Certified correlations of a spin-½ Heisenberg strip with three sites and one octagon per cell

Each cell n ∈ ℤ has spins aₙ, bₙ and cₙ of length ½ (ħ = 1), and

H = Σₙ [aₙ·bₙ + aₙ·bₙ₊₁ + bₙ·cₙ₊₁ + cₙ·aₙ₊₂].

Bound the mean of O = bₙ·cₙ₊₁, averaged over n, in every ground state, and then other correlations.

Bounds, including those on probabilities, are rounded outwards (lower ones down, upper ones up). Widths and probabilities come from the printed bounds.

The spectrum of O runs from −0.75 to 0.25. A matrix-product state of bond dimension χ = 48 has energy at most U = −1.4709 per cell. A ground state of H is a trial state for H + tΣₙO, so if that operator's energy is at least L(t), then t⟨O⟩ ≥ L(t) − U.

For t = −1, that operator is the sum of the translates of

K = 0.3 a₂·b₂ + 0.7 a₃·b₃ + a₂·b₃ + c₁·a₃.

The cluster also holds c₂ and c₃, which this operator leaves free but the sectors count. The sectors of K begin at −1.576 for total spin ½, −1.576 for 3/2, −0.732 for 5/2 and 0.75 for 7/2. So ⟨O⟩ ≤ (−1.576 + 1.4709)/(−1) ≤ 0.106.

Averaged over translations, any state's density matrix on the consecutive sites a₁, b₁, c₁, a₂, b₂, c₂, a₃, b₃, c₃, a₄, b₄ (written a₁…b₄) has equal marginals on its first and last eight spins. Minimizing the energy over all such matrices, at round values of t picked with hindsight from the optimization below, gives:

t | L(t) | ⟨O⟩
−2 | −1.443 | ≤ −0.013
−1 | −1.208 | ≤ −0.262
−0.5 | −1.387 | ≤ −0.167
1 | −2.118 | ≥ −0.648
2 | −2.680 | ≥ −0.605
5 | −4.708 | ≥ −0.648

With t optimized for each side, and shown rounded, the interval closes as follows. Each row rests on separate certificates, which are not printed. At infinite t, H drops out, which leaves a bound on O alone, such as an end of its spectrum. Widths are fractions of the operator's spectral range.

best cluster tried of each length, by L(0) | L(0) | best t (lower, upper) | ⟨O⟩ | width | time
c₁…c₃ | −2.285 | ∞, −0.997 | −0.75 to 0.085 | 84% | 0.1 s
b₁…c₃ | −2.284 | ∞, −1.0 | −0.75 to 0.085 | 84% | 0.1 s
a₁…c₃ | −1.827 | ∞, −1.1705 | −0.75 to 0.081 | 83% | 0.3 s
c₁…c₄ | −1.722 | ∞, −0.944 | −0.75 to −0.280 | 47% | 0.7 s
a₁…b₄ | −1.622 | 1.94, −0.93 | −0.605 to −0.282 | 32% | 3 s

Without any U, a₁…b₄ allows −0.75 to 0.25; with U = −0.62499 (χ = 1), −0.75 to 0.25; with U = −0.911 (χ = 2), −0.745 to 0.25; with U = −1.103 (χ = 4), −0.721 to 0.104; with U = −1.266 (χ = 8), −0.684 to −0.066.

The same method bounds other means. The last two columns, from the density matrix that gives L(0) and from the trial state, are uncertified.

operator | spectral range | proved on a₁…b₄ | width | at L(0) | trial state
aₙ·bₙ | 1 | −0.549 to 0.028 | 58% | −0.252 | −0.317
aₙ·bₙ₊₁ | 1 | −0.577 to −0.073 | 50% | −0.406 | −0.307
bₙ·cₙ₊₁ | 1 | −0.605 to −0.282 | 32% | −0.482 | −0.424
bₙ·cₙ | 1 | −0.329 to 0.118 | 45% | −0.094 | −0.100
aₙ·cₙ | 1 | −0.189 to 0.167 | 36% | 0.010 | 0.025
bₙ·aₙ₊₁ | 1 | −0.233 to 0.136 | 37% | −0.027 | −0.041
aₙ·aₙ₊₁ | 1 | −0.106 to 0.216 | 32% | 0.119 | 0.116
cₙ·cₙ₊₁ | 1 | −0.164 to 0.214 | 38% | 0.084 | 0.093
aₙ·cₙ₊₁ | 1 | −0.129 to 0.25 | 38% | 0.138 | 0.153

These averages over n have consequences. The spins bₙ and cₙ₊₁ are entangled for at least some n, as −0.282 < −0.25, the limit for separable states, and form a singlet with mean probability 53.2 to 85.5%. The signs of ⟨aₙ·bₙ⟩, ⟨bₙ·cₙ⟩, ⟨aₙ·cₙ⟩, ⟨bₙ·aₙ₊₁⟩, ⟨aₙ·aₙ₊₁⟩, ⟨cₙ·cₙ₊₁⟩ and ⟨aₙ·cₙ₊₁⟩ stay open.